H₆⁵⁺ as a regular octahedron: a lower bound from the local energy, built term by term

An electron moves around these fixed nuclei, with positions (x, y, z) in bohr:
  1: charge 1 at (0.99, 0, 0)
  2: charge 1 at (0, 0.99, 0)
  3: charge 1 at (−0.99, 0, 0)
  4: charge 1 at (0, −0.99, 0)
  5: charge 1 at (0, 0, 0.99)
  6: charge 1 at (0, 0, −0.99)
E is the ground-state energy. In atomic units, without the constant repulsion between the nuclei, H = −∇²/2 + V, where V is the sum over the nuclei of −(charge)/(distance from the nucleus). Write Δ for ∇².
A variational calculation with many Gaussians gives E ≈ −4.4746 (computed). The task is to prove a lower bound without a basis set.

Terms that are alike share a coefficient, and are written as sums:
  Σ is over all the nuclei
  Σ_K is over the pairs (1, 2), (1, 4), (1, 5), (1, 6), (2, 3), (2, 5), (2, 6), (3, 4), (3, 5), (3, 6), (4, 5) and (4, 6), 1.4 apart
  Σ_L is over the pairs (1, 3), (2, 4) and (5, 6), 2.0 apart
  Σ_T is over the triples (1, 2, 5), (1, 2, 6), (1, 4, 5), (1, 4, 6), (2, 3, 5), (2, 3, 6), (3, 4, 5) and (3, 4, 6)
  Σ_U is over the triples (1, 2, 3), (1, 4, 3), (1, 5, 3), (1, 6, 3), (2, 1, 4), (2, 3, 4), (2, 5, 4), (2, 6, 4), (5, 1, 6), (5, 2, 6), (5, 3, 6) and (5, 4, 6)
Inside a sum, a, b and d are the electron's distances from the first, second and third nucleus. So |∇a| = 1 and Δa = 2/a, and c = ∇a·∇b is the cosine of the angle between the directions to the two nuclei. Also r² = x² + y² + z².

The local energy of φ = exp(−S) is
  W = Hφ/φ = V + ΔS/2 − |∇S|²/2.
For any state ψ, integration by parts gives ⟨ψ|H − W|ψ⟩ = ∫|∇ψ − ψ∇φ/φ|²/2 ≥ 0, so E ≥ inf W (Barta's inequality). Here S must be finite inside the region. It may have cusps, but no kink across a surface, which would add a delta function to W. W is concave in the coefficients of S, so optimizing them is a convex problem with one constraint for each configuration, and only a few constraints are active. Adding a multiple of f to S changes W at the rate Δf/2 − ∇S·∇f. It can raise the best bound by at most its coefficient times the sum of these rates, weighted by the active constraints' Lagrange multipliers. Limits are for ε → 0⁺. Where W diverges, the constraint is that its leading coefficient is not negative, and the rates are those of that coefficient. The rates use the printed coefficients. Multipliers and optimized values are only computed. The multipliers add up to 1, apart from those where W diverges, and negligible ones are left out. “Proved” means that W ≥ the bound was verified for all configurations by interval arithmetic on boxes, with 1/r as a coordinate far away, and with each pole bounded through its coefficient. Proved bounds are rounded down, and the gaps and their percentages come from the bounds and E as printed.

Start with S = α Σ(a), a product of orbitals on all the nuclei. W's poles at the nuclei must not be negative, so α ≥ 1. But far away all the ∇a are parallel, so |∇S|² tends to at least 36, and the best bound is only −18. S needs each cusp only near its own nucleus.

Each new term comes from a scan of simple ones, with additive constants sized from the variational calculation. Every candidate in turn is added, with all the coefficients roughly optimized, and one is picked by how close its bound comes to the computed E, with a penalty for a long formula. The other candidates shown are sampled afterwards, favouring those that gain, but leaving out any that beat it or nearly tie. Pairs of the candidates shown are tried too, though some may be skipped. A pair is kept only if it looks clearly better than those tried that include the term picked and have no tiny coefficient. The search also tries dropping a term that it added earlier, or changing any additive constant in it. These tries are reported only when they are adopted.

Round 1. About 90 candidates are tried for a term βf, including these:
  f = ln(Σ(exp(−1.2a))), for which, with m for the sum, ∇m = Σ((−1.2 exp(−1.2a))∇a), Δm = Σ((1.44 − 2.4/a) exp(−1.2a)) and Δf = Δm/m − |∇m|²/m².
  f = Σ(ln(1 + a)), Δf = Σ(2/(a(1 + a)) − 1/(1 + a)²).
  f = Σ_K(ln(2 + (a − b)²)), Δf = Σ_K(4(a − b)/(a(2 + (a − b)²)) − 4(a − b)/(b(2 + (a − b)²)) + 4(1 − c)/(2 + (a − b)²) + 8(a − b)²(c − 1)/(2 + (a − b)²)²).
  f = Σ_T(ln(a² + b² + d²)).
  f = Σ_K(ln(a² + b²)), Δf = Σ_K(12/(a² + b²) − 4a²/(a² + b²)² − 4b²/(a² + b²)² − 8abc/(a² + b²)²).
  f = Σ_K((a − b)²), Δf = Σ_K(12 − 4a/b − 4b/a − 4c).
  f = Σ_U(abd/(a + b + d)²).
With all the coefficients optimized again:
  f | best β | bound
  ln(Σ(exp(−1.2a))) | −1.5 | −4.59
  Σ(ln(1 + a)) | 1.9 | −5.15
  Σ_K(ln(2 + (a − b)²)) | −0.18 | −5.32
  Σ_T(ln(a² + b² + d²)) | no gain (meaning under about 1% of what is left to gain)
  Σ_K(ln(a² + b²)) | no gain
  Σ_K((a − b)²) | −0.056 | −4.82
  Σ_U(abd/(a + b + d)²) | 0.71 | −5.08
Keep ln(Σ(exp(−1.2a))), so that S = α Σ(a) + β ln(Σ(exp(−1.2a))).
With β = −1.5 and α = 0.121, E ≥ −4.592 is proved, which leaves a gap of 0.12 to the computed E.
At the optimum, the active constraints are:
  (1) (0, 0, 0), 0.99 from nuclei 1, 2, 3, 4, 5 and 6: multiplier 0.5
  (2) (0, 0, 1.34), 0.35 from nucleus 5: multiplier 0.5

Round 2. About 80 candidates are tried for a term γf, including these:
  f = Σ_K((a − b)⁴), Δf = Σ_K(8(a − b)³/a − 8(a − b)³/b + 24(1 − c)(a − b)²).
  f = Σ_K(ln(1 + ab)), Δf = Σ_K(2a/(b(1 + ab)) + 2b/(a(1 + ab)) + 2c/(1 + ab) − a²/(1 + ab)² − b²/(1 + ab)² − 2abc/(1 + ab)²).
  f = ln(Σ(1/(2 + a)⁴)), for which, with m for the sum, ∇m = Σ((−4/(2 + a)⁵)∇a), Δm = Σ(20/(2 + a)⁶ − 8/(a(2 + a)⁵)) and Δf = Δm/m − |∇m|²/m².
  f = Σ_L((a − b)²), Δf = Σ_L(12 − 4a/b − 4b/a − 4c).
  f = Σ_T(1/(a + b + d)).
With all the coefficients optimized again:
  f | rates at (1), (2) | weighted sum | best γ | bound
  Σ_K((a − b)⁴) | 0, −49 | −25 | −0.0038 | −4.525
  Σ_K(ln(1 + ab)) | 9.1, −10 | −0.45 | −0.041 | −4.573
  ln(Σ(1/(2 + a)⁴)) | −0.23, 0.47 | 0.12 | 0.28 | −4.555
  Σ_L((a − b)²) | 12, −6.8 | 2.6 | 0.014 | −4.555
  Σ_T(1/(a + b + d)) | −1.83, 1.86 | 0.015 | no gain
Keep Σ_K((a − b)⁴), so that S = α Σ(a) + β ln(Σ(exp(−1.2a))) + γ Σ_K((a − b)⁴).
With γ = −0.004, β = −1.24 and α = 0.162, E ≥ −4.528 is proved, which leaves a gap of 0.053.
At the optimum, the active constraints are:
  (1) (0.34, 0.34, 0.63), 0.60 from nucleus 5: multiplier 0.74
  (2) (0.13, 0.1, 1.35), 0.40 from nucleus 5: multiplier 0.26

Round 3. About 80 candidates are tried for a term δf, including these:
  f = Σ_L(1/(2 + ab)), Δf = Σ_L(−2a/(b(2 + ab)²) − 2b/(a(2 + ab)²) − 2c/(2 + ab)² + 2a²/(2 + ab)³ + 2b²/(2 + ab)³ + 4abc/(2 + ab)³).
  f = ln(Σ(1/(2 + a)⁴)).
  f = 1/Σ(a), for which, with m for the sum, ∇m = Σ((1)∇a), Δm = Σ(2/a) and Δf = 2|∇m|²/m³ − Δm/m².
One more from the sample is left out, because its weighted sum of rates is unreliable.
With all the coefficients optimized again:
  f | rates at (1), (2) | weighted sum | best δ | bound
  Σ_L(1/(2 + ab)) | −0.087, 0.60 | 0.092 | 0.45 | −4.493
  ln(Σ(1/(2 + a)⁴)) | −0.0028, 0.68 | 0.17 | 0.33 | −4.486
  1/Σ(a) | −0.0077, 0.099 | 0.020 | 0.21 | −4.523
Keep ln(Σ(1/(2 + a)⁴)), so that S = α Σ(a) + β ln(Σ(exp(−1.2a))) + γ Σ_K((a − b)⁴) + δ ln(Σ(1/(2 + a)⁴)).
With δ = 0.33, γ = −0.0028, β = −1.82 and α = 0.1255, E ≥ −4.4862 is proved, which leaves a gap of 0.012.
At the optimum, the active constraints are:
  (1) (0.6, 0.6, 0.6), 0.93 from nuclei 1, 2 and 5: multiplier 0.74
  (2) (0, 0, 0.791), 0.20 from nucleus 5: multiplier 0.11
  (3) (0, 0, 0.4), 0.59 from nucleus 5: multiplier 0.1
  (4) (1.22, 0.14, 0.14), 0.30 from nucleus 1: multiplier 0.05

Round 4. About 55 candidates are tried for a term ηf, including these:
  f = Σ_L(1/(2 + ab)).
  f = Σ_U(ln(a + b + d)).
  f = √(0.2 + r²), Δf = 3/√(0.2 + r²) − r²/((0.2 + r²)√(0.2 + r²)).
  f = Σ_U(abd/(a + b + d)³).
With all the coefficients optimized again:
  f | rates at (1), (2), (3), (4) | weighted sum | best η | bound
  Σ_L(1/(2 + ab)) | 0.31, −1.4, −0.39, 0.26 | 0.049 | 0.15 | −4.4818
  Σ_U(ln(a + b + d)) | −4.1, 14, 10, −7.2 | −0.85 | −0.0021 | −4.4851
  √(0.2 + r²) | −0.50, 1.0, 1.9, −1.1 | −0.13 | −0.0049 | −4.4857
  Σ_U(abd/(a + b + d)³) | −0.099, 1.4, −0.29, 0.086 | 0.056 | 0.035 | −4.4846
Keep Σ_L(1/(2 + ab)), so that S = α Σ(a) + β ln(Σ(exp(−1.2a))) + γ Σ_K((a − b)⁴) + δ ln(Σ(1/(2 + a)⁴)) + η Σ_L(1/(2 + ab)).
With η = 0.15, δ = 0.26, γ = −0.00295, β = −1.751 and α = 0.1398, E ≥ −4.4821 is proved, which leaves a gap of 0.0075.
At the optimum, the active constraints are:
  (1) (0.5, 0.5, 0.5), 0.86 from nuclei 1, 2 and 5: multiplier 0.77
  (2) (0, 0, 1.7), 0.71 from nucleus 5: multiplier 0.14
  (3) (0, 0.84, 0), 0.15 from nucleus 2: multiplier 0.09

Round 5. About 50 candidates are tried for a term ζf, including these:
  f = Σ_U(abd/(a + b + d)³).
  f = Σ_K(ln(0.2 + (a − b)²)), Δf = Σ_K(4(a − b)/(a(0.2 + (a − b)²)) − 4(a − b)/(b(0.2 + (a − b)²)) + 4(1 − c)/(0.2 + (a − b)²) + 8(a − b)²(c − 1)/(0.2 + (a − b)²)²).
  f = Σ_U(abd/(a + b + d)²).
  f = Σ_L((a − b)²).
One more from the sample is left out, because its weighted sum of rates is unreliable.
With all the coefficients optimized again:
  f | rates at (1), (2), (3) | weighted sum | best ζ | bound
  Σ_U(abd/(a + b + d)³) | −0.11, −0.16, 2.2 | 0.091 | 0.018 | −4.4806
  Σ_K(ln(0.2 + (a − b)²)) | 33, 2.0, −25 | 23 | 0.00019 | −4.4790
  Σ_U(abd/(a + b + d)²) | −0.24, −2.3, 7.4 | 0.16 | 0.0066 | −4.4810
  Σ_L((a − b)²) | 1.1, −2.1, −13 | −0.62 | −0.00085 | −4.4813
Keep Σ_K(ln(0.2 + (a − b)²)), so that S = α Σ(a) + β ln(Σ(exp(−1.2a))) + γ Σ_K((a − b)⁴) + δ ln(Σ(1/(2 + a)⁴)) + η Σ_L(1/(2 + ab)) + ζ Σ_K(ln(0.2 + (a − b)²)).
With ζ = 0.0002, η = 0.13, δ = 0.272, γ = −0.00283, β = −1.775 and α = 0.13574, E ≥ −4.4792 is proved, which leaves a gap of 0.0046.

So far, S = 0.13574 Σ(a) − 1.775 ln(Σ(exp(−1.2a))) − 0.00283 Σ_K((a − b)⁴) + 0.272 ln(Σ(1/(2 + a)⁴)) + 0.13 Σ_L(1/(2 + ab)) + 0.0002 Σ_K(ln(0.2 + (a − b)²))
gives E ≥ −4.4792. The gap is 0.10% of the binding energy, −E.

The search went further. Those steps are left out, as each gained little or was not proved, but they did lead to a better bound. The best one proved is E ≥ −4.4788, which leaves a gap of 0.0042, and comes from
  S = 0.13425 Σ(a) − 1.8163 ln(Σ(exp(−1.2a))) − 0.00292 Σ_K((a − b)⁴) + 0.32 ln(Σ(1/(2 + a)⁴)) + 0.106 Σ_L(1/(2 + ab)) + 0.0002 Σ_K(ln(0.2 + (a − b)²)) − 0.003 ln(Σ(1/(0.5 + a)⁴)).